Ground-state bootstrap of a loop of three Josephson junctions

Superconducting islands 1 and 2 and the ground, 0, are joined by the junctions 1–0, 1–2 (flux phase π/2) and 2–0 (two pairs at a time). A junction of the default area, 1, has capacitance C and Josephson energy 10, in units of e²/2C. A further capacitance 0.5C joins 1–2. H = 4nᵀc⁻¹n + V, where c is the capacitance matrix in units of C, nⱼ = −i ∂/∂φⱼ counts Cooper pairs, with no cut-off, and
  V = −10 cos φ₁ + 10 sin(φ₁ − φ₂) − 10 cos 2φ₂.
Bound the ground energy E₀ on both sides.

Bounds, including derived ones, are rounded outwards (lower ones down, upper ones up). Gaps and growth factors come from the printed numbers.

Here c = [2.5, −1.5; −1.5, 2.5], so the charging energy is 2.5n₁² + 3n₁n₂ + 2.5n₂². The ground state is invariant under (φ₁, φ₂) → (−φ₁, −φ₂ + π). For an angle θ, write i[H, θ] = 2κm with [θ, m] = i, and V′ = i[m, V]. The stationarity of m sin tθ is the recursion 2κt⟨m cos tθ m⟩ = ⟨V′ sin tθ⟩ − ½κt³⟨cos tθ⟩. For instance, at t = 1:
  θ = φ₁: κ = 2.5, m = n₁ + 0.6n₂, V′ = 10 sin φ₁ + 4 cos(φ₁ − φ₂) + 12 sin 2φ₂
    ⟨m cos θ m⟩ = 1 − 0.25⟨cos φ₁⟩ + 0.4⟨sin φ₂⟩ − ⟨cos 2φ₁⟩ + 0.4⟨sin(2φ₁ − φ₂)⟩ − 1.2⟨cos(φ₁ + 2φ₂)⟩ + 1.2⟨cos(φ₁ − 2φ₂)⟩
  θ = φ₁ − φ₂: κ = 2, m = 0.5n₁ − 0.5n₂, V′ = 5 sin φ₁ + 10 cos(φ₁ − φ₂) − 10 sin 2φ₂
    ⟨m cos θ m⟩ = 0.625⟨cos φ₂⟩ + 1.25⟨cos(φ₁ + φ₂)⟩ − 0.25⟨cos(φ₁ − φ₂)⟩ − 0.625⟨cos(2φ₁ − φ₂)⟩ + 1.25⟨sin(2φ₁ − 2φ₂)⟩ − 1.25⟨cos(φ₁ − 3φ₂)⟩
  θ = 2φ₂: κ = 10, m = 0.3n₁ + 0.5n₂, V′ = 3 sin φ₁ − 2 cos(φ₁ − φ₂) + 10 sin 2φ₂
    ⟨m cos θ m⟩ = 0.25 − 0.05⟨sin(φ₁ + φ₂)⟩ − 0.25⟨cos 2φ₂⟩ − 0.075⟨cos(φ₁ + 2φ₂)⟩ + 0.075⟨cos(φ₁ − 2φ₂)⟩ + 0.05⟨sin(φ₁ − 3φ₂)⟩ − 0.25⟨cos 4φ₂⟩

For a real periodic F, H is the local energy ε = (H exp F)/exp F plus a positive form in the operators ∂ⱼ − ∂ⱼF. Take
  F = 0.7 cos φ₁ − 0.8 sin(φ₁ − φ₂) + 0.5 cos 2φ₂
  ∂₁F = −0.7 sin φ₁ − 0.8 cos(φ₁ − φ₂)
  ∂₂F = 0.8 cos(φ₁ − φ₂) − sin 2φ₂
  ε = −2.5025 − 8.25 cos φ₁ − 0.56 sin φ₂ + 0.6125 cos 2φ₁ + 0.8 sin(φ₁ + φ₂) + 8.4 sin(φ₁ − φ₂) − 5 cos 2φ₂ − 0.56 sin(2φ₁ − φ₂) + 1.05 cos(φ₁ + 2φ₂) − 1.05 cos(φ₁ − 2φ₂) − 0.64 cos(2φ₁ − 2φ₂) − 0.8 sin(φ₁ − 3φ₂) + 1.25 cos 4φ₂
A sum of squares proves ε ≥ −17.7, so E₀ ≥ −17.7. With more harmonics,
  F = 0.89 cos φ₁ − 1.13 sin(φ₁ − φ₂) + 0.62 cos 2φ₂ − 0.01 cos(φ₁ + 2φ₂) + 0.16 cos(φ₁ − 2φ₂) − 0.03 cos 4φ₂
  ε = −4.29115 − 8.3888 cos φ₁ − 0.4633 sin φ₂ + 1.002125 cos 2φ₁ + 1.4012 sin(φ₁ + φ₂) + 7.74 sin(φ₁ − φ₂) − 3.30785 cos 2φ₂ − 0.0113 sin(2φ₁ + φ₂) − 1.0057 sin(2φ₁ − φ₂) + 1.5376 cos(φ₁ + 2φ₂) − 0.6232 cos(φ₁ − 2φ₂) − 0.0113 sin 3φ₂ − 0.04895 cos(2φ₁ + 2φ₂) − 1.3481 cos(2φ₁ − 2φ₂) − 0.1356 sin(φ₁ + 3φ₂) − 1.4012 sin(φ₁ − 3φ₂) + 0.71 cos 4φ₂ − 0.5424 sin(2φ₁ − 3φ₂) − 0.2408 cos(φ₁ + 4φ₂) + 0.8546 cos(φ₁ − 4φ₂) + 0.000925 cos(2φ₁ + 4φ₂) + 0.0832 cos(2φ₁ − 4φ₂) + 0.1356 sin(φ₁ − 5φ₂) − 0.372 cos 6φ₂ + 0.0078 cos(φ₁ + 6φ₂) − 0.0672 cos(φ₁ − 6φ₂) + 0.018 cos 8φ₂
Now ε ≥ −16.6, so E₀ ≥ −16.6.

At level L, an operator O combines products of up to L of V's exponentials, and of up to L − 1 with one nⱼ. Every state has ⟨O†O⟩ ≥ 0, and the ground state is stationary and has ⟨O†[H, O]⟩ ≥ 0 too. The least and greatest ⟨H⟩ that they allow bound E₀, by exactly checked semidefinite duals. The gap is from the lower bound to the best trial energy, relative to the zero-point energy, E₀ − min V ≈ 9.64.

L | operators | lower, from ⟨O†O⟩ alone | lower | upper | gap | seconds
1 | 9 | −20.44 | −20.18 | none | 0.53 | 0.08
2 | 39 | −15.175 | −15.102 | −12.99 | 0.0019 | 0.5
3 | 103 | −15.094 | −15.08355 | −14.72 | 3.3×10⁻⁵ | 15

Trial states give E₀ ≤ −13.71 (a product state) and E₀ ≤ −15.08323 (all |nⱼ| ≤ 15). With constraints left out at level 2:

restriction | lower | distance from the best trial energy grows by
only multiples of one term's angle | −15.21 | ×6.8
⟨O†[H, O]⟩ ≥ 0 only at level 1, stationarity kept | −15.166 | ×4.4
no product of two exponentials | −15.95 | ×46
no new operator uses φ₁ | −15.24 | ×8.4
no new operator uses 2φ₂ | −15.43 | ×18

The constraints bound other means too. The last two columns are uncertified.

mean of | certified at level 2, with ⟨H⟩ ≤ the trial energy | an optimum of ⟨O†O⟩ ≥ 0 at level 1 | product state
cos φ₁ | [0.668, 0.680] | 0.87 | 0.69
sin(φ₁ − φ₂) | [−0.701, −0.688] | −0.88 | −0.57
cos 2φ₂ | [0.507, 0.559] | 0.69 | 0.61
n₁² | [1.013, 1.041] | 1.02 | 0.79
n₁n₂ | [−0.578, −0.554] | −0.57 | 0 within 10⁻⁴
n₂² | [1.15, 1.30] | 1.23 | 1.20

O = −0.9 sin φ₁ + cos(φ₁ − φ₂) + 0.3 sin 2φ₂ has zero mean, ⟨O[H, O]⟩ ≤ 1.198 and ⟨O²⟩ ≥ 1.214, so E₁ − E₀ ≤ 0.987 (diagonalization gives 0.477). The harmonic approximation min V + ½Σω, with min V ≈ −24.720 and ω ≈ 6.97, 14.47, gives −14, which is provably too high.